The Hartree–Fock weight in 3-fluorophenol, from energy moments

3-Fluorophenol, C₆H₅FO, is the planar ring C(OH)–CH–C(F)–CH–CH–CH, numbered 1 to 6 in that order, with O7 on C1 and F8 on C3. The ring atoms lie on a circle in the yz plane, with z pointing from its centre to C1 and numbers increasing from +z towards +y, and outside bonds are radial (120° angles within substituents, O–H turned towards the next ring atom). It has C1–C2 = 1.41, C2–C3 = 1.39, C3–C4 = 1.39, C4–C5 = 1.40, C5–C6 = 1.40, C6–C1 = 1.40, C1–O7 = 1.35, C3–F8 = 1.34, O–H = 0.97 and C–H = 1.09 Å. Ĥ is the Coulomb Hamiltonian of 10 π electrons (48 more are frozen) in 8 orbitals: π₁² π₂² π₃² π₄² π₅² of Hartree–Fock (RHF) in cc-pVDZ, and the 3 virtual π combinations closest to the STO-3G space. Its rounded integrals define a finite-basis problem, not the continuum one. Energies are in mEh, with totals counted from E(RHF) = −404.439 Eh. The Fock levels are π₁ −694 (85% on F8), π₂ −597 (65% on O7), π₃ −484, π₄ −347 (35% on C2), π₅ −320 (32% on C4), π₆ 224 (34% on C5), π₇ 235 (32% on C1) and π₈ 453. Percentages are uncertified weights of orbitals on atoms and, below, of vectors in excitations i → a of the RHF determinant (only the largest are listed).

ψ is the lowest of 1176 ¹A′ states (in Cs), with energy E₀. Bound w = |⟨Φ|ψ⟩|², for the RHF determinant Φ, from its Lanczos coefficients a_k (diagonal) and b_k, which encode its energy moments, and a sharp floor under the second level. Bounds are rounded outwards. Widths are taken from the printed bounds; other table entries, intermediate steps and diagnostics use unrounded values.

As exceptions, (V/D)², the share of the variance and the share of the slack come from the printed numbers.

The second ¹A′ level (44% π₅ → π₆), rounded down, is β = 173. A verified Cholesky factorization of Ĥ − β plus a rank-one term proves that only ψ lies below it (this step needs the whole matrix, and is not timed below). So w is Φ's whole weight below 173. These are the heaviest excitations in ψ, each with the norm V and mean energy D of its part of ĤΦ, and the first-order weight (V/D)² (all uncertified):
excitation | coupling V | energy D | (V/D)² | weight in ψ
π₄ π₅ → π₆ π₇ | 93 | 750 | 0.015 | 0.021
π₄² → π₆² | 78 | 663 | 0.014 | 0.016
π₅² → π₇² | 72 | 650 | 0.012 | 0.014
π₃ π₄ → π₆ π₈ | 72 | 1168 | 0.0038 | 0.0088
π₃ π₅ → π₇ π₈ | 66 | 1172 | 0.0032 | 0.0077

Their V² make up 57% of the variance, b₁² = 227.66². With a₁ = 0, Cantelli's inequality gives w ≥ 173²/(173² + 227.66²) ≈ 0.366. Next, a₂ = 893.27, so the Ritz values are 446.635 ∓ √(446.635² + 227.66²) = −54.68 and 947.95. As E₀ is below the first, averaging (Ĥ − 947.95)² in Φ gives w ≤ (227.66² + 947.95²)/1002.63² ≈ 0.946 (Gauss). For the other side, the pivots of the Lanczos matrix minus β start from d₁ = −173, with d₂ = 893.27 − 173 + 227.66²/173 = 1019.9. Closing the chain with a* = β + b₂²/d₂ = 173 + 431.17²/1019.9 = 355.3 makes β an eigenvalue, with the levels −91.2, 173 and 1166.8 (Gauss–Radau) and the lowest eigenvector (1, −0.4007, 0.3869). No spectrum with these moments has less weight below β (Chebyshev–Markov–Stieltjes), so w ≥ 1/(1 + 0.4007² + 0.3869²) ≈ 0.763.

Repeating this for 9 steps (5 ms to find a_k and b_k), the lowest levels also enclose E₀ (Lehmann, Ritz). The last column uses the uncertified w = 0.90989:
k | a_k | b_k | d_k | a* | E₀ ≥ | E₀ ≤ | w ≥ | w ≤ | width/(1 − w)
1 | 0 | 228 | −173 | −127 | −299.6 | 0 | 0.366 | 1 | 7.0
2 | 893 | 431 | 1020 | 355 | −91.3 | −54.6 | 0.763 | 0.946 | 2.0
3 | 1342 | 696 | 987 | 663 | −72.1 | −62.9 | 0.860 | 0.923 | 0.70
4 | 1859 | 797 | 1196 | 704 | −67.4 | −64.9 | 0.893 | 0.914 | 0.23
5 | 2228 | 1010 | 1524 | 843 | −66.13 | −65.44 | 0.9045 | 0.9112 | 0.074
6 | 2736 | 1106 | 1893 | 819 | −65.74 | −65.55 | 0.9084 | 0.9104 | 0.022
7 | 2677 | 1449 | 1858 | 1304 | −65.649 | −65.586 | 0.90942 | 0.91018 | 0.0084
8 | 2732 | 1382 | 1428 | 1511 | −65.627 | −65.600 | 0.90968 | 0.91005 | 0.0041
9 | 2683 | 1158 | 1172 | 1318 | −65.620 | −65.608 | 0.90978 | 0.90995 | 0.0019

At k = 3, 79% of the slack is in the lower bound, whose spectrum puts 0.088 at 173. The true second level has 2.6×10⁻⁷, and the heaviest excited levels have 0.0049 at 296 (55% π₅ → π₇), 0.046 at 482 (29% π₄ π₅ → π₆ π₇) and 0.0046 at 967 (7.9% π₃ π₄ → π₆ π₈), uncertified. Lowering β to 54 or −18 would leave w ≥ 0.738 or 0.354. Knowing E₀ = −65.61 would give Eckart's w ≥ 173/238.61 ≈ 0.725, and Gordon's w ≤ 1/(1 + (65.61/227.66)²) ≈ 0.924, and then [0.883, 0.913] at k = 2, [0.9032, 0.9105] at k = 3 and [0.9083, 0.9101] at k = 4.